A quantum dot of 15 unit cubes in three layers

Layer 1:
· · · ·
A B C ·
D E F ·

Layer 2:
· · G ·
H I J ·
K L M N

Layer 3:
· · · ·
· · O ·
· · · ·

Layers are stacked along z, with x to the right and y up the page. Bound the lowest eigenvalue λ of the continuum −∇² in the union of A to O, with ψ = 0 on its surface. Then bound the probabilities of some well-occupied cubes.

Bounds, including those on probabilities, are rounded outwards (lower ones down, upper ones up). Gaps and the probabilities' ranges come from the printed bounds.

Enlarging the dot lowers λ, so the enclosing 4×3×3 box gives λ ≥ π²(1/16 + 1/9 + 1/9) ≥ 2.810. The ball of the same volume 15, with a radius just under 1.5300, lies lower too (Faber–Krahn), so λ ≥ π²/1.5300² ≥ 4.216. Along a wall-to-wall chord of length ℓ, the kinetic energy is at least π²/ℓ² per unit probability. Summed over the axis-parallel chords through a point, 1/ℓ² is 1/9 + 1/9 + 1/9 = 1/3 in J; 1/16 + 1/9 + 1/4 = 61/144 in M; 1/9 + 1/9 + 1/4 = 17/36 in C; 1/16 + 1/4 + 1/4 = 9/16 in K and L; 1/9 + 1/4 + 1/4 = 11/18 in A, B, D, E, F, H and I; 1/16 + 1 + 1 = 33/16 in N; and no less in G and O. So λ ≥ π²/3 ≥ 3.289.

A plane section, which costs at least its own lowest level (certified separately), can replace two of the chords. Each cube then pays for its section and for the chord normal to it.

normal | sections and their lower bounds | a cheapest cube | λ ≥
x | CFGJMO 4.31; ADHK, BEIL 4.93; N 19.73 | M: 4.31 + π²/16 | 4.92
y | ABCHIJO 3.47; DEFKLMN 3.49; G 19.73 | J: 3.47 + π²/9 | 4.56
z | GHIJKLMN 3.40; ABCDEF 3.56; O 19.73 | J: 3.40 + π²/9 | 4.49

The inscribed 3×2×2 box ABCDEFHIJKLM gives λ ≤ 11π²/18 ≤ 6.032. A better trial state mixes the normalized ground states of four boxes, each extended by zero: u₁ on ABCDEFHIJKLM (3×2×2, level 6.032), u₂ on KLMN (4×1×1, level 20.36), u₃ on CJO (1×1×3, level 20.84) and u₄ on GJM (1×3×1, level 20.84). Where they overlap, (∫uᵢuⱼ, ∫∇uᵢ·∇uⱼ) is (0.321, 1.79) for u₁u₂; (0.174, 0.812) for u₁u₃ and u₁u₄; (0.207, 2.41) for u₂u₄; (0.512, 6.19) for u₃u₄. These are rounded to the safe side, and ψ = 100u₁ + u₂ + u₃ + u₄ has ∫ψ² ≥ 10138.238 and ∫|∇ψ|² ≤ 61082.04, so λ ≤ 6.025.

Hersch's method gives each shared face its own number p, and adds p∫ψ² over that face to the energy on one side and −p∫ψ² on the other, which changes nothing in total. Each cube then separates into intervals with these Robin coefficients at their ends (∞ at walls), and λ is at least the lowest cube's level. The table gives each interval's two coefficients and its ground state, with rounded constants and coordinates measured within the cube, and adds up the exact levels, each rounded down.

cube | x ends: ground state | y | z | level ≥
A | (∞, −0.69): sin(0.935x) | (0.01, ∞): sin(1.58(1−y)) | (∞, 0.02): sin(1.58z) | 0.874 + 2.487 + 2.507 = 5.868
B | (0.69, 0.48): cos(1.03x − 0.59) | (0.02, ∞): sin(1.58(1−y)) | (∞, −0.08): sin(1.52z) | 1.056 + 2.507 + 2.304 = 5.867
C | (−0.48, ∞): sin(1.19(1−x)) | (0.03, ∞): sin(1.59(1−y)) | (∞, −0.25): sin(1.39z) | 1.407 + 2.527 + 1.941 = 5.875
D | (∞, −0.66): sin(0.976x) | (∞, −0.01): sin(1.56y) | (∞, 0): sin(πz/2) | 0.953 + 2.447 + 2.467 = 5.867
E | (0.66, 0.47): cos(1.01x − 0.58) | (∞, −0.02): sin(1.56y) | (∞, −0.02): sin(1.56z) | 1.024 + 2.427 + 2.427 = 5.878
F | (−0.47, ∞): sin(1.20(1−x)) | (∞, −0.03): sin(1.55y) | (∞, −0.21): sin(1.42z) | 1.431 + 2.407 + 2.028 = 5.866
G | (∞, ∞): sin(πx) | (−3.72, ∞): sinh(3.72(1−y)) | (∞, ∞): sin(πz) | 9.869 − 13.806 + 9.869 = 5.932
H | (∞, −0.63): sin(1.02x) | (−0.02, ∞): sin(1.56(1−y)) | (−0.02, ∞): sin(1.56(1−z)) | 1.031 + 2.427 + 2.427 = 5.885
I | (0.63, 0.09): cos(0.788x − 0.67) | (0.08, ∞): sin(1.62(1−y)) | (0.08, ∞): sin(1.62(1−z)) | 0.621 + 2.624 + 2.624 = 5.869
J | (−0.09, ∞): sin(1.51(1−x)) | (0.06, 3.72): sin(1.28(1−y) + 0.33) | (0.25, 3.72): sin(1.39(1−z) + 0.36) | 2.284 + 1.650 + 1.934 = 5.868
K | (∞, −0.68): sin(0.949x) | (∞, 0.02): sin(1.58y) | (0, ∞): cos(πz/2) | 0.900 + 2.507 + 2.467 = 5.874
L | (0.68, 0.49): cos(1.03x − 0.58) | (∞, −0.08): sin(1.52y) | (0.02, ∞): sin(1.58(1−z)) | 1.058 + 2.304 + 2.507 = 5.869
M | (−0.49, 3.72): sin(0.813(1−x) + 0.22) | (∞, −0.06): sin(1.53y) | (0.21, ∞): sin(1.69(1−z)) | 0.661 + 2.345 + 2.870 = 5.876
N | (−3.72, ∞): sinh(3.72(1−x)) | (∞, ∞): sin(πy) | (∞, ∞): sin(πz) | −13.806 + 9.869 + 9.869 = 5.932
O | (∞, ∞): sin(πx) | (∞, ∞): sin(πy) | (−3.72, ∞): sinh(3.72(1−z)) | 9.869 + 9.869 − 13.806 = 5.932

Hence λ ≥ 5.866, set by F, which beats the planes' 4.92. Subdividing tightens this. Each row below uses the optimal p on its grid for the lower bound, and Rayleigh–Ritz with piecewise triquadratic functions for the upper one. Graded parts grow as 1:3:5 from both ends.

parts per side | numbers p | functions | lower | upper | gap/upper | time
1 | 23 | 51 | 5.872 | 6.018 | 2.4% | 10 ms
2 equal | 272 | 647 | 5.904 | 5.969 | 1.1% | 50 ms
4 equal | 2528 | 6351 | 5.931 | 5.960 | 0.49% | 0.6 s
4 graded | 2528 | 6351 | 5.939 | 5.959 | 0.34% | 0.7 s
6 graded | 8928 | 22871 | 5.9474 | 5.9567 | 0.16% | 7.5 s

Add a potential ±v where the ground state has probability P. As a trial state it gives λ(±v) ≤ λ ± vP, so with λ ≤ 5.9567, Hersch's lower bounds on λ(+v) and λ(−v) confine P.

place | v | λ(+v) ≥ | λ(−v) ≥ | proved range of P | best trial state
I | 1 | 6.0841 | 5.7780 | 12.7% to 17.9% | 15.3%
L | 1 | 6.0792 | 5.7832 | 12.2% to 17.4% | 14.9%
B | 1 | 6.0783 | 5.7841 | 12.1% to 17.3% | 14.8%